Anticommuting sets for the transverse-field Ising model on a triangle

Each site has a spin ½ with Pauli matrices X, Y, Z, and a string is a product of these. Enclose the lowest eigenvalue E₀ of
  (a) H = Z₁Z₂ + Z₁Z₃ + Z₂Z₃ − 2X₁ − 2X₂ − 2X₃
  (b) H = 2Z₁Z₂ + Z₁Z₃ + Z₂Z₃ − X₁ − X₂ − 4X₃
  (c) H = −Z₁Z₂ − Z₁Z₃ − 2Z₂Z₃ − X₁ − X₂ − X₃
  (d) H = Z₁Z₂ − 2Z₁Z₃ + Z₂Z₃ − 3X₁ − 3X₂ − 3X₃

Bounds are rounded outwards (lower ones down, upper ones up). Percentages come from the rounded numbers as printed.

(a) Giving each term its own lowest eigenvalue, E₀ ≥ −9. These terms anticommute:
  Z₁Z₂ with X₁, X₂
  Z₁Z₃ with X₁, X₃
  Z₂Z₃ with X₂, X₃
A sum Σ aP of mutually anticommuting strings squares to Σ a², so it is at least −√(Σ a²). Splitting the terms into such groups,
  −2X₁ + Z₁Z₂ ≥ −√(4 + 1) = −√5
  −2X₂ + Z₂Z₃ ≥ −√(4 + 1) = −√5
  −2X₃ + Z₁Z₃ ≥ −√(4 + 1) = −√5
and E₀ ≥ −3√5 ≥ −6.7083.

For an upper bound, take the state (unnormalized, with Z = 1 on ↑):
  2|↑↑↑⟩ + 3|↑↑↓⟩ + 3|↑↓↑⟩ + 3|↑↓↓⟩ + 3|↓↑↑⟩ + 3|↓↑↓⟩ + 3|↓↓↑⟩ + 2|↓↓↓⟩ on sites 1, 2 and 3, with ⟨X₁⟩ = ⟨X₂⟩ = ⟨X₃⟩ = 30/31, ⟨Z₁Z₂⟩ = ⟨Z₁Z₃⟩ = ⟨Z₂Z₃⟩ = −5/31
This gives ⟨H⟩ = −5/31 − 5/31 − 5/31 − 2·(30/31) − 2·(30/31) − 2·(30/31) = −195/31 ≤ −6.2903.

Hence −6.7083 ≤ E₀ ≤ −6.2903, a gap of 6.6% of the trial energy's depth below the spectrum's mean (at 0). Numerically (uncertified) E₀ ≈ −6.2915, so the lower bound has over 99% of the slack.

(b) Term by term, E₀ ≥ −10. Grouping the terms,
  −X₁ + 2Z₁Z₂ ≥ −√(1 + 4) = −√5
  −X₂ + Z₂Z₃ ≥ −√(1 + 1) = −√2
  −4X₃ + Z₁Z₃ ≥ −√(16 + 1) = −√17
and E₀ ≥ −√2 − √5 − √17 ≥ −7.7734.

Putting a = ⟨P⟩ gives Σ⟨P⟩² ≤ 1 on any such set. These inequalities can be added with weights, even where the sets overlap. The weighted sets
  2 × {Z₁Z₂, X₁}
  2 × {Z₁Z₂, X₂}
  3 × {Z₁Z₃, X₃}
  3 × {Z₂Z₃, X₃}
add up to 4⟨Z₁Z₂⟩² + 3⟨Z₁Z₃⟩² + 3⟨Z₂Z₃⟩² + 2⟨X₁⟩² + 2⟨X₂⟩² + 6⟨X₃⟩² ≤ 10. By Cauchy–Schwarz, with each squared coupling divided by its coefficient in that sum,
  ⟨H⟩² ≤ 10·(4/4 + 1/3 + 1/3 + 1/2 + 1/2 + 16/6) = 160/3,
so E₀ ≥ −4√30/3 ≥ −7.3030.

For an upper bound, take the state:
  2|↑↑↑⟩ + 3|↑↑↓⟩ + 6|↑↓↑⟩ + 6|↑↓↓⟩ + 6|↓↑↑⟩ + 6|↓↑↓⟩ + 3|↓↓↑⟩ + 2|↓↓↓⟩ on sites 1, 2 and 3, with ⟨X₁⟩ = ⟨X₂⟩ = 12/17, ⟨X₃⟩ = 84/85, ⟨Z₁Z₂⟩ = −59/85, ⟨Z₁Z₃⟩ = ⟨Z₂Z₃⟩ = −1/17
This gives ⟨H⟩ = 2·(−59/85) − 1/17 − 1/17 − 12/17 − 12/17 − 4·(84/85) = −584/85 ≤ −6.8705.

Hence −7.3030 ≤ E₀ ≤ −6.8705, a gap of 6.3% of the trial energy's depth below the spectrum's mean (at 0). Numerically E₀ ≈ −6.8761, so the lower bound has 99% of the slack. In the numerical ground state the sets have Σ⟨P⟩² ≈ 0.99, 0.99, 0.99, 0.99. Equality in the bound would need, among other things, ⟨Z₁Z₃⟩ ≈ −0.46 and ⟨Z₂Z₃⟩ ≈ −0.46, where that state has −0.05 and −0.05.

(c) Term by term, E₀ ≥ −7. Grouping the terms,
  −X₁ − Z₁Z₂ ≥ −√(1 + 1) = −√2
  −X₂ − 2Z₂Z₃ ≥ −√(1 + 4) = −√5
  −X₃ − Z₁Z₃ ≥ −√(1 + 1) = −√2
and E₀ ≥ −2√2 − √5 ≥ −5.0645.

The weighted sets
  3 × {Z₁Z₂, X₁}
  1 × {Z₁Z₃, X₁}
  2 × {Z₁Z₃, X₃}
  4 × {Z₂Z₃, X₂}
  2 × {Z₂Z₃, X₃}
add up to 3⟨Z₁Z₂⟩² + 3⟨Z₁Z₃⟩² + 6⟨Z₂Z₃⟩² + 4⟨X₁⟩² + 4⟨X₂⟩² + 4⟨X₃⟩² ≤ 12. By Cauchy–Schwarz,
  ⟨H⟩² ≤ 12·(1/3 + 1/3 + 4/6 + 1/4 + 1/4 + 1/4) = 25,
so E₀ ≥ −5.

For an upper bound, take the state:
  4|↑↑↑⟩ + |↑↑↓⟩ + |↑↓↑⟩ + |↑↓↓⟩ + |↓↑↑⟩ + |↓↑↓⟩ + |↓↓↑⟩ + 4|↓↓↓⟩ on sites 1, 2 and 3, with ⟨X₁⟩ = ⟨X₂⟩ = ⟨X₃⟩ = 10/19, ⟨Z₁Z₂⟩ = ⟨Z₁Z₃⟩ = ⟨Z₂Z₃⟩ = 15/19
This gives ⟨H⟩ = −15/19 − 15/19 − 2·(15/19) − 10/19 − 10/19 − 10/19 = −90/19 ≤ −4.7368.

Hence −5 ≤ E₀ ≤ −4.7368, a gap of 5.6% of the trial energy's depth below the spectrum's mean (at 0). Numerically E₀ ≈ −4.7588, so the lower bound has 92% of the slack. In the ground state the sets have Σ⟨P⟩² ≈ 0.93, 0.93, 0.82, 0.93, 0.93. Equality in the bound would need, among other things, ⟨X₂⟩ ≈ 0.60, ⟨X₃⟩ ≈ 0.60 and ⟨Z₁Z₂⟩ ≈ 0.80, where that state has 0.49, 0.49 and 0.76.

(d) Term by term, E₀ ≥ −13. Grouping the terms,
  −3X₁ + Z₁Z₂ ≥ −√(9 + 1) = −√10
  −3X₂ + Z₂Z₃ ≥ −√(9 + 1) = −√10
  −3X₃ − 2Z₁Z₃ ≥ −√(9 + 4) = −√13
and E₀ ≥ −2√10 − √13 ≥ −9.9302.

The weighted sets
  2 × {Z₁Z₂, X₁}
  1 × {Z₁Z₂, X₂}
  2 × {Z₁Z₃, X₁}
  4 × {Z₁Z₃, X₃}
  3 × {Z₂Z₃, X₂}
add up to 3⟨Z₁Z₂⟩² + 6⟨Z₁Z₃⟩² + 3⟨Z₂Z₃⟩² + 4⟨X₁⟩² + 4⟨X₂⟩² + 4⟨X₃⟩² ≤ 12. By Cauchy–Schwarz,
  ⟨H⟩² ≤ 12·(1/3 + 4/6 + 1/3 + 9/4 + 9/4 + 9/4) = 97,
so E₀ ≥ −√97 ≥ −9.8489.

For an upper bound, take the state:
  5|↑↑↑⟩ + 4|↑↑↓⟩ + 7|↑↓↑⟩ + 4|↑↓↓⟩ + 4|↓↑↑⟩ + 7|↓↑↓⟩ + 4|↓↓↑⟩ + 5|↓↓↓⟩ on sites 1, 2 and 3, with ⟨X₁⟩ = ⟨X₃⟩ = 48/53, ⟨X₂⟩ = 51/53, ⟨Z₁Z₂⟩ = ⟨Z₂Z₃⟩ = −12/53, ⟨Z₁Z₃⟩ = 21/53
This gives ⟨H⟩ = −12/53 − 2·(21/53) − 12/53 − 3·(48/53) − 3·(51/53) − 3·(48/53) = −507/53 ≤ −9.5660.

Hence −9.8489 ≤ E₀ ≤ −9.5660, a gap of 3.0% of the trial energy's depth below the spectrum's mean (at 0). Numerically E₀ ≈ −9.5760, so the lower bound has 96% of the slack. In the ground state the sets have Σ⟨P⟩² ≈ 0.90, 0.97, 0.97, 0.97, 0.97. Equality in the bound would need, among other things, ⟨Z₁Z₂⟩ ≈ −0.41, ⟨Z₂Z₃⟩ ≈ −0.41 and ⟨Z₁Z₃⟩ ≈ 0.41, where that state has −0.25, −0.25 and 0.36.